Density-matrix bounds for doublet AlH⁻ as its bond stretches, (5e, 5o)

The bond length is set to r = 1.5, 1.72, 2.1, 2.5, 2.9, 3.4 and 4.3 Å. At each point H is the Coulomb Hamiltonian of 5 electrons in the 5 natural orbitals of a ²B₁ CASSCF/cc-pVTZ solution, with 5 inner orbitals (3 a₁, 1 b₁, 1 b₂) kept full. This finite model is defined by its integrals in double precision, and its lower bounds say nothing about the continuum.

Orbitals at 1.72 Å (C2v labels; main atomic weights):
1 (a₁): σ; H 1s 57%, Al 3s 23%
2 (a₁): σ on Al; Al 3s 66%, Al 3p 29%
3 (b₁), 4 (b₂): Al 3pπ
5 (a₁): σ*; Al 3p 44%, H 1s 37%

E(r) is H's lowest doublet eigenvalue, in millihartree (mEh) from −242.441 hartree. The correlation energy will mean its depth below Φ, the high-spin determinant of these orbitals with most weight in that state. How do the lower bounds hold up along this path, and what do they prove about its shape?

Energy bounds are rounded outwards (lower ones down, upper ones up). The gaps and percentages that follow come from the printed numbers, and are rounded up where marked ≤.

⟨H⟩ is linear in the one- and two-electron density matrices (the moments), so its minimum under conditions that every state obeys is a lower bound, here certified in interval arithmetic. The minimizing moments are called the optimum. With annihilators a, occupations n = a†a and their total N, ⟨B†B⟩ ≥ 0 for any linear combination B of monomials aa (D), a†a† (Q) or a†a (G). For aaa (T1) or a†aa (T2), the three-electron terms cancel in ⟨B†B + BB†⟩ ≥ 0. With S_z = S = 1/2, the sum rules are ⟨X(N↑ − 3)⟩ = ⟨X(N↓ − 2)⟩ = ⟨XS₊⟩ = 0 for X = 1 or a†a.

Full CI gives the trial state Ψ (²B₁), which is numerically exact, so the gaps below are the lower bounds' own slack.
r | natural occupations | weight of Φ | correlation energy | E ≤
1.5 Å | 1.98 1.91 1.00 0.09 0.02 | 0.94 | 30.2 | −22.150
1.72 Å | 1.98 1.91 1.00 0.08 0.03 | 0.95 | 31.4 | −31.569
2.1 Å | 1.96 1.92 1.00 0.07 0.05 | 0.94 | 34.8 | −21.352
2.5 Å | 1.95 1.91 1.00 0.07 0.07 | 0.93 | 38.4 | −3.820
2.9 Å | 1.94 1.90 1.00 0.09 0.06 | 0.92 | 41.3 | 11.583
3.4 Å | 1.94 1.88 1.00 0.12 0.06 | 0.91 | 44.0 | 26.581
4.3 Å | 1.95 1.87 1.00 0.13 0.06 | 0.91 | 46.1 | 45.045

Lower bounds, with each gap as a share of the correlation energy:
r | DQ | DQG | DQG+T1 | DQG+T1+T2
1.5 Å | −31.61 (31%) | −23.072 (3.1%) | −22.233 (0.27%) | −22.151 (≤ 0.0034%)
1.72 Å | −41.68 (32%) | −32.405 (2.7%) | −31.643 (0.24%) | −31.570 (≤ 0.0032%)
2.1 Å | −32.37 (32%) | −22.131 (2.2%) | −21.407 (0.16%) | −21.353 (≤ 0.0029%)
2.5 Å | −15.11 (29%) | −4.595 (2.0%) | −3.863 (0.11%) | −3.821 (≤ 0.0027%)
2.9 Å | 0.78 (26%) | 10.832 (1.8%) | 11.549 (0.082%) | 11.582 (≤ 0.0025%)
3.4 Å | 16.25 (23%) | 25.878 (1.6%) | 26.551 (0.068%) | 26.580 (≤ 0.0023%)
4.3 Å | 33.86 (24%) | 44.447 (1.3%) | 45.013 (0.069%) | 45.044 (≤ 0.0022%)
mean seconds | 0.1 | 0.2 | 0.3 | 1.1

Next is the DQG optimum, uncertified. An eigenvalue is the least value of a condition's mean square over B with coefficients of norm 1 (– if above −10⁻⁵).
r | DQG gap | largest difference from Ψ's occupations | T1 eigenvalue | T2 eigenvalue | gap closed by T1
1.5 Å | 0.922 | 0.0043 | −0.0041 | −0.0059 | 91%
1.72 Å | 0.836 | 0.0044 | −0.0030 | −0.0048 | 91%
2.1 Å | 0.779 | 0.0046 | −0.0030 | −0.0043 | 93%
2.5 Å | 0.775 | 0.0053 | −0.0036 | −0.0050 | 94%
2.9 Å | 0.751 | 0.0058 | −0.0041 | −0.0057 | 95%
3.4 Å | 0.703 | 0.0060 | −0.0045 | −0.0064 | 96%
4.3 Å | 0.598 | 0.0053 | −0.0039 | −0.0059 | 95%

At 1.5 Å, where the DQG gap is largest in mEh, Ψ has the leading weights |22100⟩ 0.945, |20120⟩ 0.044, |02102⟩ 0.0069 (digits are occupations of that point's natural orbitals, in order). The DQG optimum violates T1, for example on orbitals 1 [σ], 2 [σ on Al], 3 [Al 3pπ] and 5 [σ*]. Take B₁ = a₅↓a₅↑a₃↓, B₂ = a₃↓a₁↓a₁↑ and B₃ = a₅↓a₃↑a₂↓, with {B₂†, B₃} = 0 (braces are anticommutators).
rounded mean of | Ψ | DQG
{B₁†, B₁} = n₃↓n₅↑n₅↓ + (1−n₃↓)(1−n₅↑)(1−n₅↓) = 1 − n₃↓ − n₅↑ − n₅↓ + n₃↓n₅↑ + n₃↓n₅↓ + n₅↑n₅↓ | 0.9894 | 0.9907
{B₂†, B₂} = n₁↑n₁↓n₃↓ + (1−n₁↑)(1−n₁↓)(1−n₃↓) | 0.0076 | 0.0070
{B₃†, B₃} = n₂↓n₃↑n₅↓ + (1−n₂↓)(1−n₃↑)(1−n₅↓) | 0.0083 | 0.0055
{B₁†, B₂} = [n₃↓ + (1−n₃↓)]a†₅↑a†₅↓a₁↓a₁↑ = a†₅↑a†₅↓a₁↓a₁↑ | −0.0849 | −0.0862
{B₁†, B₃} = [n₅↓ + (1−n₅↓)]a†₃↓a†₅↑a₃↑a₂↓ = a†₃↓a†₅↑a₃↑a₂↓ | −0.0150 | −0.0368
For B = B₁ + 8B₂ + 4B₃, the last column gives ⟨B†B + BB†⟩ = 0.9907 + 64×0.0070 + 16×0.0055 − 16×0.0862 − 8×0.0368 = −0.1469, against 0.1302 in Ψ. Alone, this 3×3 block gives E ≥ −23.000, closing 7.8% of the gap.

That optimum also violates T2, for example on orbitals 1 [σ], 2 [σ on Al], 3 [Al 3pπ] and 5 [σ*]. Take B₁ = a†₃↑a₅↓a₅↑, B₂ = a†₃↑a₁↓a₁↑ and B₃ = a†₃↓a₅↓a₂↓, with {B₂†, B₃} = 0.
rounded mean of | Ψ | DQG
{B₁†, B₁} = (1−n₃↑)n₅↑n₅↓ + n₃↑(1−n₅↑)(1−n₅↓) = n₃↑ − n₃↑n₅↑ − n₃↑n₅↓ + n₅↑n₅↓ | 0.9894 | 0.9908
{B₂†, B₂} = n₁↑n₁↓(1−n₃↑) + (1−n₁↑)(1−n₁↓)n₃↑ | 0.0076 | 0.0069
{B₃†, B₃} = n₂↓(1−n₃↓)n₅↓ + (1−n₂↓)n₃↓(1−n₅↓) | 0.0083 | 0.0057
{B₁†, B₂} = [(1−n₃↑) + n₃↑]a†₅↑a†₅↓a₁↓a₁↑ = a†₅↑a†₅↓a₁↓a₁↑ | −0.0849 | −0.0862
{B₁†, B₃} = [n₅↓ + (1−n₅↓)]a†₃↓a†₅↑a₃↑a₂↓ = a†₃↓a†₅↑a₃↑a₂↓ | −0.0150 | −0.0368
For B = B₁ + 8B₂ + 4B₃, the last column gives ⟨B†B + BB†⟩ = 0.9908 + 64×0.0069 + 16×0.0057 − 16×0.0862 − 8×0.0368 = −0.1500, against 0.1302 in Ψ. Alone, this 3×3 block gives E ≥ −23.011, closing 6.6% of the gap.

At 1.72 Å, Ψ has the leading weights |22100⟩ 0.945, |20120⟩ 0.040, |02102⟩ 0.0088. The DQG optimum violates T2, for example on orbitals 1 [σ], 2 [σ on Al] and 5 [σ*]. Take B₁ = a†₅↑a₂↓a₁↓ and B₂ = a†₂↑a₅↓a₁↓.
rounded mean of | Ψ | DQG
{B₁†, B₁} = n₁↓n₂↓(1−n₅↑) + (1−n₁↓)(1−n₂↓)n₅↑ = n₅↑ + n₁↓n₂↓ − n₁↓n₅↑ − n₂↓n₅↑ | 0.9455 | 0.9502
{B₂†, B₂} = n₁↓(1−n₂↑)n₅↓ + (1−n₁↓)n₂↑(1−n₅↓) | 0.0015 | 0.0006
{B₁†, B₂} = −[n₁↓ + (1−n₁↓)]a†₂↑a†₂↓a₅↓a₅↑ = −a†₂↑a†₂↓a₅↓a₅↑ | 0.0270 | 0.0363
In the last column the cross term's size exceeds the Cauchy–Schwarz limit √(0.9502×0.0006) = 0.0239. For B = B₁ − 18B₂, ⟨B†B + BB†⟩ = 0.9502 + 324×0.0006 − 36×0.0363 = −0.1622, against 0.4595 in Ψ. Alone, this 2×2 block gives E ≥ −32.384, closing 2.5% of the gap.

That optimum also violates T1, for example on orbitals 2 [σ on Al], 4 [Al 3pπ] and 5 [σ*]. Take B₁ = a₄↑a₂↓a₂↑ and B₂ = a₅↑a₄↓a₂↑.
rounded mean of | Ψ | DQG
{B₁†, B₁} = n₂↑n₂↓n₄↑ + (1−n₂↑)(1−n₂↓)(1−n₄↑) = 1 − n₂↑ − n₂↓ − n₄↑ + n₂↑n₂↓ + n₂↑n₄↑ + n₂↓n₄↑ | 0.0008 | 0.0010
{B₂†, B₂} = n₂↑n₄↓n₅↑ + (1−n₂↑)(1−n₄↓)(1−n₅↑) | 0.0000 | 0.0001
{B₁†, B₂} = [n₂↑ + (1−n₂↑)]a†₂↓a†₄↑a₅↑a₄↓ = a†₂↓a†₄↑a₅↑a₄↓ | 0.0000 | 0.0017
In the last column the cross term's size exceeds the Cauchy–Schwarz limit √(0.0010×0.0001) = 0.0003. For B = B₁ − B₂, ⟨B†B + BB†⟩ = 0.0010 + 0.0001 − 2×0.0017 = −0.0023, against 0.0008 in Ψ. Alone, this 2×2 block gives E ≥ −32.390, closing 1.8% of the gap.

At 4.3 Å, Ψ has the leading weights |22100⟩ 0.906, |20120⟩ 0.062, |02102⟩ 0.024. The DQG optimum violates T1, for example on orbitals 1 [Al 3sσ], 2 [σ] and 4 [σ*]. Take B₁ = a₄↑a₂↑a₁↓ and B₂ = a₄↑a₂↓a₂↑.
rounded mean of | Ψ | DQG
{B₁†, B₁} = n₁↓n₂↑n₄↑ + (1−n₁↓)(1−n₂↑)(1−n₄↑) = 1 − n₁↓ − n₂↑ − n₄↑ + n₁↓n₂↑ + n₁↓n₄↑ + n₂↑n₄↑ | 0.0033 | 0.0015
{B₂†, B₂} = n₂↑n₂↓n₄↑ + (1−n₂↑)(1−n₂↓)(1−n₄↑) | 0.0005 | 0.0003
{B₁†, B₂} = −[n₂↑n₄↑ − (1−n₂↑)(1−n₄↑)]a†₁↓a₂↓ = (1 − n₂↑ − n₄↑)a†₁↓a₂↓ | 0.0006 | 0.0026
In the last column the cross term's size exceeds the Cauchy–Schwarz limit √(0.0015×0.0003) = 0.0007. For B = B₁ − B₂, ⟨B†B + BB†⟩ = 0.0015 + 0.0003 − 2×0.0026 = −0.0034, against 0.0026 in Ψ. Alone, this 2×2 block, the better of two tried, gives E ≥ 44.468, closing 3.5% of the gap.

One point's lower bound and another's upper bound enclose E(4.3 Å) − E(1.72 Å), which the trial energies put at 76.614.
conditions | at least | at most | width over that
DQG | 44.447 − (−31.569) = 76.016 | 45.045 − (−32.405) = 77.45 | 1.9%
DQG+T1 | 45.013 − (−31.569) = 76.582 | 45.045 − (−31.643) = 76.688 | 0.14%
DQG+T1+T2 | 45.044 − (−31.569) = 76.613 | 45.045 − (−31.570) = 76.615 | 0.0026%
DQG proves that 1.72 Å is the lowest of these points in this orbital space, whereas DQ cannot rule out 1.5 Å or 2.1 Å.